Anticommutation bounds for Ising bonds with mixed axes in a field on a 15-site fragment of the kagome lattice

With Pauli matrices X, Y, Z on 15 sites, H is the sum of
3XᵢXⱼ on i–j = 1–5, 3–4, 3–6, 6–10, 9–10, 9–12, 10–11, 10–13, 12–14
3ZᵢZⱼ on i–j = 1–2, 2–6, 4–7, 5–8, 6–9, 8–9, 11–13, 14–15
YᵢYⱼ on i–j = 2–3, 7–11, 8–12, 13–15
−Zᵢ on every site
Bound its lowest eigenvalue E₀.

Bounds, including those on the stars' eigenvalues, are rounded outwards (lower ones down, upper ones up). Percentages come from the printed bounds.

The 36 terms alone give E₀ ≥ −17×3 − 19×1 = −70. If strings P anticommute in pairs, (Σ cP)² = Σ c². Split H into such groups, and add up their minima:
  3X₁X₅ + 3Z₅Z₈ ≥ −√18
  3X₃X₄ + 3Z₄Z₇ ≥ −√18
  3X₃X₆ + 3Z₂Z₆ + Y₂Y₃ ≥ −√19
  3X₆X₁₀ + 3Z₆Z₉ ≥ −√18
  3X₉X₁₀ − Z₉ ≥ −√10
  3X₉X₁₂ + 3Z₈Z₉ + Y₈Y₁₂ ≥ −√19
  3X₁₀X₁₁ + Y₇Y₁₁ − Z₁₁ ≥ −√11
  3X₁₀X₁₃ + 3Z₁₁Z₁₃ + Y₁₃Y₁₅ ≥ −√19
  3X₁₂X₁₄ + 3Z₁₄Z₁₅ ≥ −√18
  the 14 terms left, one by one, ≥ −16
So E₀ ≥ −4×√18 − 3×√19 − √10 − √11 − 3 − 13×1 ≥ −52.527.

Halving some terms between two groups does better:
  1.5X₁X₅ + 3Z₁Z₂ ≥ −√11.25
  1.5X₁X₅ + 3Z₅Z₈ ≥ −√11.25
  1.5X₃X₄ + 3Z₄Z₇ ≥ −√11.25
  1.5X₃X₄ − Z₄ ≥ −√3.25
  1.5X₃X₆ + 3Z₂Z₆ + 0.5Y₂Y₃ ≥ −√11.5
  1.5X₃X₆ + 0.5Y₂Y₃ − Z₃ ≥ −√3.5
  1.5X₆X₁₀ − Z₆ ≥ −√3.25
  1.5X₆X₁₀ − Z₁₀ ≥ −√3.25
  1.5X₉X₁₀ + 3Z₆Z₉ ≥ −√11.25
  1.5X₉X₁₀ − Z₉ ≥ −√3.25
  1.5X₉X₁₂ + 3Z₈Z₉ + 0.5Y₈Y₁₂ ≥ −√11.5
  1.5X₉X₁₂ + 0.5Y₈Y₁₂ − Z₁₂ ≥ −√3.5
  1.5X₁₀X₁₁ + 1.5Z₁₁Z₁₃ + 0.5Y₇Y₁₁ ≥ −√4.75
  1.5X₁₀X₁₁ + 0.5Y₇Y₁₁ − Z₁₁ ≥ −√3.5
  1.5X₁₀X₁₃ + 1.5Z₁₁Z₁₃ + 0.5Y₁₃Y₁₅ ≥ −√4.75
  1.5X₁₀X₁₃ + 0.5Y₁₃Y₁₅ − Z₁₃ ≥ −√3.5
  1.5X₁₂X₁₄ + 3Z₁₄Z₁₅ ≥ −√11.25
  1.5X₁₂X₁₄ − Z₁₄ ≥ −√3.25
  the 6 terms left, one by one, ≥ −6
So E₀ ≥ −5×√11.25 − 5×√3.25 − 2×√11.5 − 4×√3.5 − 2×√4.75 − 6×1 ≥ −50.409.

Or split H into stars, each with the field on a site and half of each of its bonds. Their lowest eigenvalues are at least −2.916 for {1,4,5,14}, −4.032 for {2,8}, −3.202 for {3,12}, −5.001 for {6,9}, −2.55 for {7,15}, −6.083 for {10} and −2.959 for {11,13}, so E₀ ≥ −53.235.

From above, take a stabilizer state with Z₁ = Z₇ = Z₈ = Z₁₅ = +1 and X₃X₄ = X₃X₆ = X₆X₁₀ = X₉X₁₀ = X₉X₁₂ = X₁₀X₁₁ = X₁₀X₁₃ = X₁₂X₁₄ = Z₁Z₂ = Z₅Z₈ = −1. Then Z₂ = Z₁Z₂·Z₁ = −1 (frustrated) and Z₅ = Z₅Z₈·Z₈ = −1 (frustrated). The other 20 terms average 0, as each anticommutes with one of these (X₁X₅ with Z₁, Z₂Z₆ with X₃X₆, Z₄Z₇ with X₃X₄, Z₆Z₉ with X₃X₆, Z₈Z₉ with X₉X₁₀, Z₁₁Z₁₃ with X₁₀X₁₁, Z₁₄Z₁₅ with X₁₂X₁₄, Y₂Y₃ with X₃X₄, …). So E₀ ≤ −10×3 − 4×1 + 2×1 = −32.

A Lanczos vector on 32,768 states certifies E₀ ≤ −37.91939. Relative to that upper bound, the groups are 33% off, the stars 40% and the stabilizer state 16%. A moment bound minimizes ⟨H⟩ requiring only ⟨O†O⟩ ≥ 0, for O in the span of 1 and:
  the 45 single Paulis (150 moments after symmetry): E₀ ≥ −55.618, 47% off
  the 36 terms, knowing only which anticommute (Lovász): E₀ ≥ −49.121, 30% off
  the terms, with their true products (302 moments, 0.1 s): E₀ ≥ −40.334, 6.4% off
  + all strings on a site or bond (2348 moments, 8 s): E₀ ≥ −38.262, 0.90% off
  + products of touching terms (3111 moments, 17 s): E₀ ≥ −38.055, 0.36% off

Uncertified means of each type of term:
term | Lovász | last relaxation | a ground state
XX | −0.625 | −0.741 | −0.747
ZZ | −0.793 | −0.638 | −0.635
YY | −0.197 | −0.172 | −0.149
Z | 0.827 | 0.136 | 0.128